Magnetization steps of spins 1/2 on a polyhedron of 1 triangle, 6 quadrilaterals and 3 pentagons

All 13 sites have spin s = 1/2. H = Σ J Sᵢ·Sⱼ over 21 bonds:
J = 1 on the path 1–2–…–13, 1–3, 1–10, 2–11, 4–10, 4–11, 5–8, 6–12, 7–13, 9–13
Bound the lowest energy E(S) of each total spin. With M the total Sᶻ, which M are provably the ground state's in H − hM?

Bounds on E(S) are rounded outwards (lower ones down, upper ones up), and the largest ε is rounded up. Gaps, steps and percentages come from the printed numbers.

The polarized state has E(13/2) = 21×0.25 = 5.25. A magnon Σ uᵢS⁻ᵢ lowers this by ε if εuᵢ = Σⱼ J sⱼ(uᵢ − uⱼ). Here Σⱼ J sⱼ is 1.5 on {1,2,3,5…9,12,13} and 2 on {4,10,11}, which leads to ε(ε − 2)²(ε² − 2ε + 1/2)(ε² − 4ε + 13/4)(ε³ − (11/2)ε² + 9ε − 35/8)² = 0. The largest ε is the top root of ε³ − (11/2)ε² + 9ε − 35/8, just under 2.9562 (2-fold). Magnons are bosons whose hard cores and SᶻSᶻ repulsion (J > 0) only raise the energy, so E(13/2 − k) ≥ 5.25 − 2.9562k, and ε is the saturation field.

For S = 5/2, split H − (5/2)M into solvable pieces, whose minima add up to a lower bound. S(A) sums the spins on the sites A, and a ⊗ b → c gives the sizes of two spins and of their sum. M′ is a piece's own M:
  S₁·S₁₀ − M′ is least at 1/2 ⊗ 1/2 → 0: −3/4 − 1×0 = −3/4; likewise S₂·S₁₁ and S₃·S₄
  (43/48) S₄·S₅ − (43/48)M′ is least at 1/2 ⊗ 1/2 → 0: (43/48)×(−3/4) − (43/48)×0 = −43/64; likewise S₉·S₁₀ and S₁₁·S₁₂
  (17/48) S₅·S₆ − (17/48)M′ is least at 1/2 ⊗ 1/2 → 0: (17/48)×(−3/4) − (17/48)×0 = −17/64; likewise S₅·S₈, S₆·S₁₂, S₈·S₉, S₉·S₁₃ and S₁₂·S₁₃
  (1/24) S₅·S(6,8) − (1/16)M′ is least at 1/2 ⊗ 1 → 1/2: (1/24)×(−1) − (1/16)×(1/2) = −7/96; likewise S₉·S(8,13) and S₁₂·S(6,13)
  (5/48) S₅·S(4,6,8) is least at 1/2 ⊗ 3/2 → 1: (5/48)×(−5/4) = −25/192; likewise S₉·S(8,10,13) and S₁₂·S(6,11,13)
  (1/2) S(1,2,3)² − (3/2)M′ is least at spin 1/2: (1/2)×(3/4) − (3/2)×(1/2) = −3/8
  (1/2) S(4,10,11)² − (29/48)M′ is least at spin 1/2: (1/2)×(3/4) − (29/48)×(1/2) = 7/96
  (1/2) S(5,7)·S(6,8) − (5/6)M′ is least at 1 ⊗ 1 → 1: (1/2)×(−1) − (5/6)×1 = −4/3; likewise S(6,13)·S(7,12) and S(7,9)·S(8,13)
Bonds in several pieces get their full J: 43/48 + 5/48 = 1 on 4–5; 1/2 + 17/48 + 5/48 + 1/24 = 1 on 5–6; 2×1/2 = 1 on 6–7 (and bonds equivalent by symmetry). The pieces' fields total 3/2 + 1 = 5/2 on 1, 2, 3; 1 + 43/48 + 29/48 = 5/2 on 4, 10, 11; 43/48 + 5/6 + 2×17/48 + 1/16 = 5/2 on 5, 9, 12; 2×5/6 + 2×17/48 + 2×1/16 = 5/2 on 6, 8, 13; 3×5/6 = 5/2 on 7. Subtract the squares' s(s+1) terms, 9/4. The sum is −3×3/4 − 3×43/64 − 6×17/64 − 3×7/96 − 3×25/192 − 3/8 + 7/96 − 3×4/3 − 9/4 = −625/48, so at M = S, E(S) ≥ −625/48 + (5/2)S.

A moment bound minimizes ⟨H⟩ requiring only ⟨O†O⟩ ≥ 0 for spin polynomials O of a given degree (at degree 3, scalars and vectors on connected sites), and that S² acts as S(S+1) in the moments used. From degree 2 it also uses two facts about a sector's lowest state: ⟨[H, Sᵢ·Sⱼ×Sₖ]⟩ = 0, and ⟨[O, [H, O]]⟩ ≥ 0 for O = Σ c Sᵢ·Sⱼ. At S = 5/2 the sizes are 20 (<0.1 s), 414 (0.6 s) and 1485 (3 s) moments. Certified bounds on E(S), with the pieces retuned for each S:
S | multiplets | magnons ≥ | pieces ≥ | degree 1 ≥ | degree 2 ≥ | degree 3 ≥ | trial ≤
11/2 | 12 | 2.293 | 2.050 | −4.337 | 2.236 | 2.293 | 2.294
9/2 | 65 | −0.663 | −1.150 | −6.731 | −0.641 | −0.518 | −0.461
7/2 | 208 | −3.619 | −4.250 | −8.685 | −3.065 | −2.864 | −2.684
5/2 | 429 | −6.575 | −6.771 | −10.202 | −4.946 | −4.743 | −4.547
3/2 | 572 | −9.531 | −8.215 | −11.284 | −6.275 | −6.089 | −5.818
1/2 | 429 | −12.488 | −8.250 | −11.933 | −7.002 | −6.925 | −6.906

Relative to the spectrum's width, about 5.25 + 6.906 = 12.156, the worst gaps to the trial energies are 46% for magnons (at S = 1/2), 20% for pieces (at S = 3/2), 55% for degree 1 (at S = 11/2), 3.8% for degree 2 (at S = 3/2) and 2.2% for degree 3 (at S = 3/2).

M = S is lowest wherever its trial energy − hS is below the lower bound − hS′ of every other spin S′. That proves these steps below saturation:
  M = 1/2 between h = 0 and −6.089 + 6.906 = 0.817
  M = 5/2 between h = −4.547 + 6.089 = 1.542 and −2.864 + 4.547 = 1.683
  M = 7/2 between h = −2.684 + 4.743 = 2.059 and −0.518 + 2.684 = 2.166
  M = 9/2 between h = −0.461 + 2.864 = 2.403 and 2.293 + 0.461 = 2.754
  M = 11/2 between h = 2.294 + 0.518 = 2.812 and 5.25 − 2.294 = 2.956
The widest of these, at 1/13 of the full M, spans 28% of the saturation field. The table leaves M = 3/2 undecided.